Carrying a lower bound's operators from one geometry to the next: one N–F σ bond and four lone pairs of nitrogen trifluoride with its N–F4 bond stretched to 1.60 Å

Nitrogen trifluoride (F₃N, SMILES FN(F)F, with its heavy atoms numbered from the left), with its N–F4 bond stretched from 1.36 to 1.60 Å. We keep 10 electrons in 6 atom-centred combinations of RHF/6-31G* orbitals, and freeze the other 24. They are 1 = sp(N), 2 = p(F1), 3 = pz(F4), 4 = p(F4), 5 = sp(N→F4), 6 = p(F4→N).

Let a_p and b_p remove an up and a down electron from orbital p, and E_pq = a_p†a_q + b_p†b_q. Then H = Σ h_pq E_pq + ½ Σ (pq|rs) (E_pq E_rs − δ_qr E_ps) is defined by these rounded integrals, with h_pq = h_qp and (pq|rs) = (qp|rs) = (rs|pq). Any others are set to zero. That can drop small repulsion integrals, apart from their mean field, which we add to h. With that and the rounding, this H is only a model of the active space. Energies are in millihartree.
h11 = −4399, h22 = −3787, h33 = −5495, h44 = −5502, h55 = −4548, h66 = −5820, h12 = 52, h13 = −6, h14 = 27, h15 = −335, h16 = −10, h23 = −5, h24 = −6, h25 = −44, h35 = −15, h36 = −12, h45 = −1, h46 = 17, h56 = −270
(11|11) = 842, (11|22) = 328, (11|33) = 297, (11|44) = 297, (11|55) = 675, (11|66) = 336, (22|22) = 919, (22|33) = 227, (22|44) = 226, (22|55) = 358, (22|66) = 243, (33|33) = 901, (33|44) = 814, (33|55) = 369, (33|66) = 833, (44|44) = 906, (44|55) = 368, (44|66) = 835, (55|55) = 815, (55|66) = 438, (66|66) = 981
(15|15) = 86, (16|16) = 3, (34|34) = 45, (35|35) = 3, (36|36) = 56, (46|46) = 56, (56|56) = 13
(11|12) = 4, (11|14) = 3, (11|15) = −15, (11|16) = 10, (11|25) = −6, (11|45) = −10, (11|46) = −6, (11|56) = −10, (22|12) = 3, (22|13) = 3, (22|15) = −12, (22|16) = 6, (22|24) = −3, (22|25) = −5, (22|35) = 7, (22|36) = 6, (22|45) = 5, (22|46) = 6, (33|15) = 45, (33|16) = −23, (33|46) = −5, (44|14) = 3, (44|15) = 45, (44|16) = −23, (44|46) = −6, (55|15) = 52, (55|16) = 9, (55|25) = −6, (55|56) = 15, (66|15) = 56, (66|16) = −25, (66|45) = 3, (66|46) = −5, (66|56) = 9
(14|15) = −5, (15|16) = −8, (15|46) = −4, (15|56) = 15

E₀ is the lowest energy of this finite-basis H for 10 electrons with total spin 0. ⟨H⟩ is linear in the moments γ_pq = ⟨E_pq⟩ and Γ(pq|rs) = ⟨E_pq E_rs⟩ − δ_qr γ_ps, the spin-free one- and two-electron reduced density matrices (RDMs). As H is real, we can take the state to be real, with γ_pq = γ_qp and Γ(pq|rs) = Γ(rs|pq) = Γ(qp|sr). Minimizing ⟨H⟩ over all values of the moments that meet a chosen set of necessary conditions is a semidefinite program, and gives a lower bound (the variational 2-RDM method, or bootstrap).

Our operators are the excitations E_pq, the triplet excitations M_pq = √6 b_p†a_q, the singlet pairs S_pq = b_q a_p + b_p a_q, the triplet pairs T_pq = √6 a_q a_p, the hole pairs S† and T†, and c_p = √2 a_p and c†. The square roots only clear fractions. Averaging a state over all directions of its spin leaves γ and Γ unchanged, so we always do so, for trial states too. Then γ and Γ determine the averages of our operators' products. Normal ordering gives
⟨E_pq†E_rs⟩ = δ_pr γ_qs + Γ(qp|rs)
⟨M_pq†M_rs⟩ = 3δ_pr γ_qs − Γ(qp|rs) − 2Γ(qs|rp)

The N-representability conditions that we impose are:
- Sum rules, two for the number of electrons and one for the total spin: Σ γ_pp = 10, Σ_r Γ(pq|rr) = 9γ_pq and Σ_r Γ(pr|rq) = −3γ_pq.
- Box bounds: 0 ≤ γ_pp ≤ 2, 0 ≤ Γ(pp|qq) ≤ 4, and any other γ is within ±1 and Γ within ±2.
- ⟨A†A⟩ ≥ 0 for each single operator A above.
- The square O†O has ⟨O†O⟩ ≥ 0 for every real combination O of the operators in a chosen basis, so that their moment matrix ⟨A†B⟩ is positive semidefinite. It has a block for each type of operator, and the constant 1 counts as type E. Complete blocks give the P (S, T), Q (S†, T†) and G (E, M) conditions. With only two holes, Q alone would already be exact.

This H is small enough to diagonalize, so we do that first. To make a trial state, we take the main kets of the exact lowest state, and optimize and round their amplitudes. This trial state, which we don't normalize, gives an upper bound. In its kets, pq creates the singlet pair a_p†b_q† + a_q†b_p†, and pp creates a_p†b_p†.
ψ = 50|11 22 33 44 56⟩ + 47|11 22 33 44 66⟩ + 23|11 22 33 44 55⟩ − 6|11 26 33 44 55⟩ + 5|11 25 33 44 66⟩ − 4|22 33 44 55 66⟩ − 3|16 22 33 44 55⟩ − 2|15 22 33 44 66⟩ − |11 22 44 55 66⟩
Its energy is U ≈ −28618.351, and its correlation energy, counted from the determinant of its most occupied natural orbitals, is 45. The orbitals hold 1.99, 1.98, 2.00, 2.00, 0.80 and 1.22 electrons, each rounded separately. By the gap we mean U minus the lower bound, and by a gain or loss a rise or fall of the lower bound. We also solve with complete blocks beforehand, and use that bound and E₀ to judge our progress and decide when to stop.

We start from 73 operators, and add 7 by a quick search that, after each solve, takes the candidate with the highest estimated gain per operator. That gives this basis:
Block E: 1, E11, E12, E15, E16, E21, E22, E23, E25, E26, E51, E52, E55, E56, E61, E62, E64, E65, E66
Block M: all but M13, M24, M31, M32, M33, M34, M35, M36, M42, M43, M44, M45, M46, M53, M54, M63 and M64
Block S: S11, S12, S15, S16, S22, S25, S26, S55, S56, S66
Block S†: all but S13†, S14†, S23†, S24†, S34†, S35†, S36†, S45† and S46†
Block T: T12, T15, T16, T25, T26, T56
Block T†: T12†, T15†, T16†, T25†, T26†, T56†
Block c: all but c3 and c4
Block c†: all but c3† and c4†
The bound is then −28691.9.

At each step we look for single operators or small groups that would rule out the current minimizer, and shortlist them, mainly by cheap estimates that use ψ. We try each candidate by solving again, and keep the one that raises the bound most per operator. Those that we show or work through are picked afterwards: the winner, and a sample that favours large gains and violations. Choices are made before rounding, and ties or very near ties are broken arbitrarily. Gains, losses and computed bounds follow from the rounded gaps, so a very small gain or loss shows as zero. Moments, matrix entries, weights and other diagnostics are each rounded from unrounded values, so they can disagree in the last digits, or show as zero when small. Numbers are computed in floating point unless they are called proved. Proved bounds are rounded outwards, and the windows between them come from the printed numbers, as do percentages. By the minimizer we mean the optimal moments, taken near their analytic centre if they aren't unique.

In tables, O combines the new operators, and perhaps some already in the basis, so that its square has a negative average at the minimizer.

Steps 1 to 5, showing only what we keep:
step | gap | add | O | ⟨O†O⟩ | in ψ | gain
1 | 73.5 | E45 | E45 + 0.8 E66 − 0.5 E11 | −3.7 | 0.20 | 32.5
2 | 41.0 | S24† | S22† − S24† | −8.0 | 0 | 18.2
3 | 22.84 | S14† | S14† + S44† | −8.0 | 0 | 11.86
4 | 10.98 | S46† | S44† − S46† | −7.3 | 0 | 4.69
5 | 6.29 | M32 | M32 + 0.6 M52 | −2.3 | 1.3 | 3.79

With 5 operators added, the gap is 2.497. We stop here, and accept this gap against the 0.645 that complete blocks would leave. We try removing each operator in turn, and drop 35 that add little. We keep these, with a gap of 2.695:
Block E: 1, E11, E16, E21, E22, E23, E25, E26, E45, E51, E52, E55, E56, E61, E64, E65, E66
Block M: all but M13, M24, M31, M33, M34, M35, M36, M42, M43, M44, M45, M46, M53, M54, M63 and M64
Block S†: all but S12†, S13†, S23†, S26†, S34†, S35†, S36† and S45†

The dual solution is a certificate: it writes ⟨H⟩ as the bound plus nonnegative terms, such as weighted squares. A term's slack is its value in ψ, so the slacks add up to the gap and show where the bound, or ψ, falls short. In a tight certificate, an operator's square can therefore have a large weight only if the operator nearly annihilates ψ. A certificate's split into squares isn't unique, so squares that we quote in different places can come from different splits.

The sum-of-squares certificate for the conditions that we chose, rounded to rational numbers and verified in exact arithmetic, proves E₀ ≥ −28621.047. These are some of its main squares:
weight | operator | slack
160 | S66† + 0.55 S56† + 0.16 S11† + 0.11 S55† + … | 0.001
124 | E22 + 0.84 E16 + 0.45 E55 − 2.52 + … | 0.95
68 | M66 + 0.76 M56 + 0.68 M11 + 0.36 M22 + … | 0.07
67 | M65 + 0.4 M55 − 0.38 M11 + 0.34 M15 + … | 0.05
To see why S66† and S56† go together, note that S66†|11 22 33 44 55⟩ = −S56†|11 22 33 44 56⟩. These kets have amplitudes 23 and 50 in ψ, so they cancel in S66† + 0.46 S56†. Its square averages to 0 in ψ, against 0.27 for S66† alone.
Since E16 puts an electron into the nearly full sp(N), it nearly annihilates ψ, and its square averages to only 0.010 there.
The operator M66 + 0.8 M56 puts an electron into the bonding combination of p(F4→N) and sp(N→F4), φ6 + 0.8φ5 (where φ_p is orbital p), which already holds 1.93 electrons. So its square averages to only 0.14 in ψ, against 1.9 for M66 alone.

With the trial state, we have proved −28621.047 ≤ E₀ ≤ −28618.351, a window of 2.696, or 6.0% of ψ's correlation energy. Our earlier diagonalization gave E₀ ≈ −28618.996, so the lower bound is off by 2.051 and the upper by 0.645.

The next geometry: one N–F σ bond and four lone pairs of nitrogen trifluoride with its N–F4 bond stretched to 1.90 Å. The orbitals are now 1 = sp(N), 2 = p(F1), 3 = pz(F4), 4 = p(F4), 5 = p(N→F4), 6 = p(F4→N). We number each geometry's orbitals to match the last as well as we can, by their names, integrals and mean-field density, and carry each operator over by those numbers. H now has these integrals:
h11 = −4230, h22 = −3664, h33 = −5277, h44 = −5280, h55 = −4100, h66 = −5406, h12 = 47, h13 = −4, h14 = 9, h15 = −278, h16 = −3, h23 = −4, h24 = −3, h25 = −60, h26 = −1, h35 = −8, h36 = −8, h45 = −2, h46 = 14, h56 = −110
(11|11) = 833, (11|22) = 326, (11|33) = 264, (11|44) = 264, (11|55) = 675, (11|66) = 294, (22|22) = 922, (22|33) = 205, (22|44) = 204, (22|55) = 358, (22|66) = 219, (33|33) = 902, (33|44) = 813, (33|55) = 302, (33|66) = 806, (44|44) = 904, (44|55) = 302, (44|66) = 807, (55|55) = 750, (55|66) = 345, (66|66) = 901
(15|15) = 102, (16|16) = 2, (25|25) = 2, (34|34) = 45, (36|36) = 48, (46|46) = 48, (56|56) = 8
(11|12) = 3, (11|15) = −16, (11|25) = −6, (11|45) = −5, (11|46) = −4, (11|56) = −13, (22|12) = 3, (22|13) = 2, (22|15) = −10, (22|16) = 5, (22|24) = −2, (22|25) = −6, (22|35) = 4, (22|36) = 4, (22|45) = 2, (22|46) = 4, (22|56) = −5, (33|14) = 2, (33|15) = 41, (33|16) = −16, (33|46) = −4, (33|56) = −2, (44|14) = 3, (44|15) = 41, (44|16) = −16, (44|45) = 2, (44|46) = −4, (44|56) = −2, (55|12) = −2, (55|15) = 39, (55|16) = 6, (55|25) = −4, (55|56) = −2, (66|12) = −2, (66|15) = 50, (66|16) = −16, (66|45) = 2, (66|46) = −4, (66|56) = 3
(12|15) = −3, (14|15) = −3, (15|16) = −6, (15|46) = −2, (15|56) = 12

As before, we first diagonalize H, solve with complete blocks, and make a trial state:
ψ = 100|11 22 33 44 56⟩ + 76|11 22 33 44 66⟩ + 32|11 22 33 44 55⟩ − 15|11 26 33 44 55⟩ + 12|11 25 33 44 66⟩ − 9|16 22 33 44 55⟩ − 9|22 33 44 55 66⟩ − 5|15 22 33 44 66⟩ − 3|11 22 33 45 66⟩ − 2|11 22 33 55 66⟩ + 2|12 33 44 55 66⟩
Its energy is U ≈ −27135.429, and its correlation energy, counted from the determinant of its most occupied natural orbitals, is 75. The orbitals hold 1.99, 1.97, 2.00, 2.00, 0.85 and 1.19 electrons.

With the same 50 operators, the bound is −27153.36 and the gap is 17.93. This is what removing some of them would lose, for the last H and for this one:
operator | loss before | loss now
1 | 1.20 | 0.88
E25 | 14.15 | 8.03
E64 | 50.4 | 34.6
M61 | 0.33 | 0.53
M66 | 1.59 | 0.35
S22† | 12.01 | 8.04
S66† | 225.3 | 193.5

Step 1. The gap is 17.93. We try 30 candidates.
Terms with most slack, taking at most one from each block: 4.0(2 + Γ(14|33)) has 8.0; 4.0(2 + Γ(44|45)) has 7.9.
The off-diagonal moments that lower the minimizer's energy most, relative to ψ, are Γ(14|33) = −2 (0.00 in ψ; coefficient 4 in ⟨H⟩, counting every term with this moment), Γ(44|45) = −2 (−0.02 in ψ; coefficient 4 in ⟨H⟩), γ25 = 0.185 (0.174 in ψ; coefficient −120 in ⟨H⟩) and Γ(22|46) = −0.09 (0.04 in ψ; coefficient 8 in ⟨H⟩).
As a check, we then solve for each operator not yet in block E, with these gains: E12 → 0.00; E13 → 0.00; E14 → 8.03; E15 → 0.14; E24 → 0.00; E31 → 0.01; E32 → 0.16; E33 → 8.06; E34 → 0.00; E35 → 0.07; E36 → 0.11; E41 → 8.03; E42 → 0.00; E43 → 0.00; E44 → 8.06; E46 → 0.97; E53 → 0.00; E54 → 0.01; E62 → 0.02; E63 → 0.00.
And for each not yet in block M: M13 → 0.00; M24 → 0.00; M31 → 0.01; M33 → 0.01; M34 → 0.00; M35 → 0.08; M36 → 0.11; M42 → 0.00; M43 → 0.00; M44 → 0.01; M45 → 0.46; M46 → 0.22; M53 → 0.00; M54 → 0.08; M63 → 0.00; M64 → 0.03.
And for each not yet in block S†: S12† → 0.03; S13† → 0.00; S23† → 0.02; S26† → 0.00; S34† → 0.00; S35† → 0.08; S36† → 0.03; S45† → 8.42.
The best of these is also the best of our candidates. We keep S45†, which puts a singlet pair into p(F4) and p(N→F4). Since S45† puts an electron into the nearly full p(F4), it nearly annihilates ψ, and its square averages to only 0.0013 there. The new certificate has S45† in the square of S55† + 0.75 S56† − 0.5 S11† − 0.27 S45† − 0.16 S44† + …, with weight 22, and its cross terms with S45† supply all of the coefficient 4 of Γ(44|45) in ⟨H⟩.

Step 2. The gap is 9.51. We try 30 candidates, and show 8.
Slack in each block or other part of the certificate, leaving out any that rounds to zero: box bounds 8.0, E 1.0, M 0.2, S† 0.3.
Terms with most slack: 4.0(2 + Γ(14|33)) has 8.0.
Off the diagonal, the energy is lowered most by Γ(14|33) = −2 (0.00 in ψ; coefficient 4 in ⟨H⟩), γ25 = 0.182 (0.174 in ψ; coefficient −120 in ⟨H⟩), Γ(33|46) = 0.14 (0.04 in ψ; coefficient −8 in ⟨H⟩) and Γ(22|46) = −0.01 (0.04 in ψ; coefficient 8 in ⟨H⟩).
add | O | ⟨O†O⟩ | in ψ | gain
E32 | E32 − 0.6 E66 + 0.5 E65 + 0.4 E55 | −0.27 | 0.035 | 0.15
E33, E41 | E41 − 0.7 E22 + 0.7 E33 | −5.6 | 0.01 | 8.28
E41 | E41 − 0.8 E22 + 0.5 E11 | −2.8 | 0.37 | 7.98
M24 | M21 + M24 | −5.8 | 0.16 | 7.84
M36 | M36 − 0.9 M25 | −0.39 | 0.040 | 0.10
M42 | M12 + M42 | −5.9 | 0.05 | 7.88
S12† | S12† − S24† | −2.0 | <0.01 | 8.07
T13†, T34† | T13† − T34† | −6.0 | 0 | 7.96
We keep S12†, which puts a singlet pair into sp(N) and p(F1). Note that S12†|12 33 44 55 66⟩ = −S55†|11 22 33 44 66⟩. These kets have amplitudes 2 and 76 in ψ, so they cancel in S12† + 0.026 S55†. Its square averages to 0.0000001 in ψ, against 0.00057 for S12† alone. The new certificate has S12† in the square of S12† + 0.12 S25† − 0.05 S11† − 0.03 S15† + 0.03 S55† + …, with weight 165, and its cross terms with S12† supply −11 of the coefficient −12 of Γ(11|25) in ⟨H⟩.

If a square averages to −v at the minimizer, forcing it up to zero should raise the bound by about kv²/2, where k is its stiffness. A new operator often gains more than that, since it allows other squares too. One extra solve gives the stiffness of every square: 1/k = gᵀ(∇²Φ)⁻¹g, where g is the gradient of that average with respect to the independent moments, and Φ = −μ Σ log det is the interior-point solver's barrier, summed over the blocks and scalar inequalities, at the central path's point with μ = gap/200. These estimates can be a poor guide, so we leave them out at steps where box bounds account for much of the gap, and out of a step's table, or its set of worked examples, if that has an estimate far above the gap.

Step 3. The gap is 1.435. We try 31 candidates, and show 11.
Slack by part: E 0.99, M 0.18, S† 0.27.
Terms with most slack: the square of E55 + 0.87 E22 + 0.53 E11 − 3.96 + … with weight 162 has 0.69; the square of S33† + 0.62 S46† + 0.58 S14† − 0.41 S22† + … with weight 70 has 0.27.
(a) The minimizer has Γ(25|64) = 0.49 (0.00 in ψ; coefficient 0 in ⟨H⟩), γ55 = 0.86, γ66 = 1.19, Γ(25|52) = −0.82 and Γ(46|64) = −1.19. For O = E25 − E46,
⟨O†O⟩ = [γ55 + Γ(25|52)] + [γ66 + Γ(46|64)] − 2Γ(25|64) = 0.04 + 0.00 − 0.98 = −0.94, against 0.032 in ψ.
Adding E46 would give the enlarged matrix the lowest eigenvalue −0.49, whose eigenvector's square has stiffness 5.2, which suggests a gain of 0.62. It gains 0.971.
(b) The minimizer has Γ(23|65) = −0.16 (0.00 in ψ; coefficient 0 in ⟨H⟩), Γ(22|55) = 1.67, Γ(25|63) = 0.08, Γ(33|66) = 2.38 and Γ(36|63) = −1.19. For O = M36 − 0.9 M25,
⟨O†O⟩ = [3γ66 − 2Γ(33|66) − Γ(36|63)] + 0.81[3γ55 − 2Γ(22|55) − Γ(25|52)] + 1.8[2Γ(23|65) + Γ(25|63)] = 0.00 + 0.05 − 0.43 = −0.38, against 0.040 in ψ.
Adding M36 would give eigenvalue −0.27 and stiffness 0.045, so we expect 0.002. It gains 0.109.
(c) The minimizer has Γ(23|56) = 0.104 (0.00 in ψ; coefficient 0 in ⟨H⟩), γ55 = 0.857, γ66 = 1.191, Γ(22|66) = 2.34, Γ(26|53) = −0.05, Γ(26|62) = −1.15, Γ(33|55) = 1.71 and Γ(35|53) = −0.86. For O = M35 + 0.9 M26,
⟨O†O⟩ = [3γ55 − 2Γ(33|55) − Γ(35|53)] + 0.81[3γ66 − 2Γ(22|66) − Γ(26|62)] − 1.8[2Γ(23|56) + Γ(26|53)] = 0.01 + 0.03 − 0.28 = −0.24, against 0.026 in ψ.
Adding M35 would give eigenvalue −0.19 and stiffness 0.012, so we expect less than 0.001. It gains 0.093.
Gains from other candidates: E53 → 0.000; E63 → 0.000; M24 → 0.002; M42 → 0.009; S26† → 0.005; S36† → 0.057; T25†, T26† and T35† → 0.116; T26† and T35† → 0.087.
We keep E46, which moves an electron from p(F4→N) to p(F4).

With 3 operators added, the gap is 0.464. We stop here, and accept this gap against the 0.199 that complete blocks would leave. We try removing each operator in turn, and drop E56, S25† and S46†, which add little. The gap is then 0.479.

The sum-of-squares certificate for the conditions that we chose, rounded to rational numbers and verified in exact arithmetic, proves E₀ ≥ −27135.909. These are some of its main squares:
weight | operator | slack
187 | S15† + 0.54 S66† + 0.27 S56† − 0.12 S16† + … | 0.002
93 | M65 + 0.76 M16 + 0.31 M55 + 0.22 M56 + … | 0.028
43 | M25 + 0.53 M21 + 0.12 M12 − 0.11 M22 + … | 0.017
24 | M11 − 0.67 M21 + 0.58 M66 + 0.5 M22 + … | 0.021
Note that S66†|11 22 33 44 55⟩ = −S56†|11 22 33 44 56⟩. These kets have amplitudes 32 and 100 in ψ, so they cancel in S66† + 0.32 S56†. Its square averages to 0 in ψ, against 0.15 for S66† alone.

With the trial state, we have proved −27135.909 ≤ E₀ ≤ −27135.429, a window of 0.480, or 0.64% of ψ's correlation energy. Our earlier diagonalization gave E₀ ≈ −27135.628, so the lower bound is off by 0.281 and the upper by 0.199.

The next geometry: one N–F σ bond and four lone pairs of nitrogen trifluoride with its N–F4 bond stretched to 2.75 Å. H now has these integrals:
h11 = −3864, h22 = −3401, h33 = −4917, h44 = −4917, h55 = −3496, h66 = −4869, h12 = −13, h14 = 2, h15 = −138, h16 = 12, h23 = 1, h24 = 1, h25 = 88, h26 = 11, h56 = 4
(11|11) = 817, (11|22) = 324, (11|33) = 194, (11|44) = 194, (11|55) = 673, (11|66) = 208, (22|22) = 927, (22|33) = 159, (22|44) = 159, (22|55) = 351, (22|66) = 166, (33|33) = 902, (33|44) = 813, (33|55) = 199, (33|66) = 787, (44|44) = 902, (44|55) = 199, (44|66) = 787, (55|55) = 707, (55|66) = 215, (66|66) = 846
(15|15) = 114, (25|25) = 3, (34|34) = 45, (36|36) = 43, (46|46) = 43, (56|56) = 2
(11|15) = −9, (11|16) = −4, (11|25) = 7, (11|56) = −12, (22|12) = −2, (22|15) = −4, (22|16) = 2, (22|25) = 7, (22|26) = 2, (22|56) = −2, (33|15) = 23, (33|16) = −6, (33|26) = −3, (33|56) = −2, (44|15) = 23, (44|16) = −6, (44|26) = −3, (44|56) = −2, (55|15) = 12, (55|25) = 3, (55|56) = −12, (66|15) = 27, (66|16) = −6, (66|26) = −3
(12|15) = 4, (15|16) = −2, (15|56) = 4

As before, we first diagonalize H, solve with complete blocks, and make a trial state:
ψ = 500|11 22 33 44 56⟩ + 109|11 26 33 44 55⟩ + 98|11 22 33 44 66⟩ + 50|11 22 33 44 55⟩ − 33|16 22 33 44 55⟩ − 29|11 25 33 44 66⟩ − 14|15 22 33 44 66⟩ − 12|22 33 44 55 66⟩ − 5|12 33 44 55 66⟩ + 4|11 33 44 55 66⟩
Its energy is U ≈ −25015.167. The orbitals hold 1.99, 1.95, 2.00, 2.00, 1.04 and 1.02 electrons.

With the same 50 operators, the bound is −25015.272 and the gap is 0.105. This is what removing some of them would lose, for the last H and for this one:
operator | loss before | loss now
E16 | 2.56 | 0.081
E55 | 2.181 | 0.069
E65 | 0.211 | 0.081
M15 | 0.169 | 0.753
M16 | 0.167 | 0.824
M23 | 30.3 | 0.011
S14† | 4.04 | 0.003

We add nothing here, and accept this gap against the 0.022 that complete blocks would leave. We try removing each operator in turn, and drop E23, E45, E46, E64, S24† and S45†, which add little. The gap is then 0.105.

The sum-of-squares certificate for the conditions that we chose, rounded to rational numbers and verified in exact arithmetic, proves E₀ ≥ −25015.273. These are some of its main squares:
weight | operator | slack
93 | M65 − 0.7 M16 + 0.22 M62 + 0.14 M55 + … | 0.005
64 | E25 + 0.34 E22 + 0.29 E21 − 0.32 + … | 0.003
20 | M25 + 0.52 M21 + 0.39 M22 − 0.19 M55 + … | 0.002
18 | E55 + 0.95 E16 + 0.79 E11 − 3.76 + … | 0.016
Note that M65|11 26 33 44 55⟩ = −M62|11 22 33 44 56⟩. These kets have amplitudes 109 and 500 in ψ, so they cancel in M65 + 0.22 M62. Its square averages to 0.042 in ψ, against 0.17 for M65 alone.

With the trial state, we have proved −25015.273 ≤ E₀ ≤ −25015.167, a window of 0.106. Our earlier diagonalization gave E₀ ≈ −25015.189, so the lower bound is off by 0.084 and the upper by 0.022.

Here is a summary, with the gap that each H has if we give it the final basis, or complete blocks:
N–F4 in Å | gap at first | added | dropped | kept | gap then | with the final basis | with complete blocks
1.6 | 73.5 | 5 | 35 | 50 | 2.695 | 169.6 | 0.645
1.9 | 17.93 | 3 | 3 | 50 | 0.479 | 119.7 | 0.199
2.75 | 0.105 | 0 | 6 | 44 | 0.105 | 0.105 | 0.022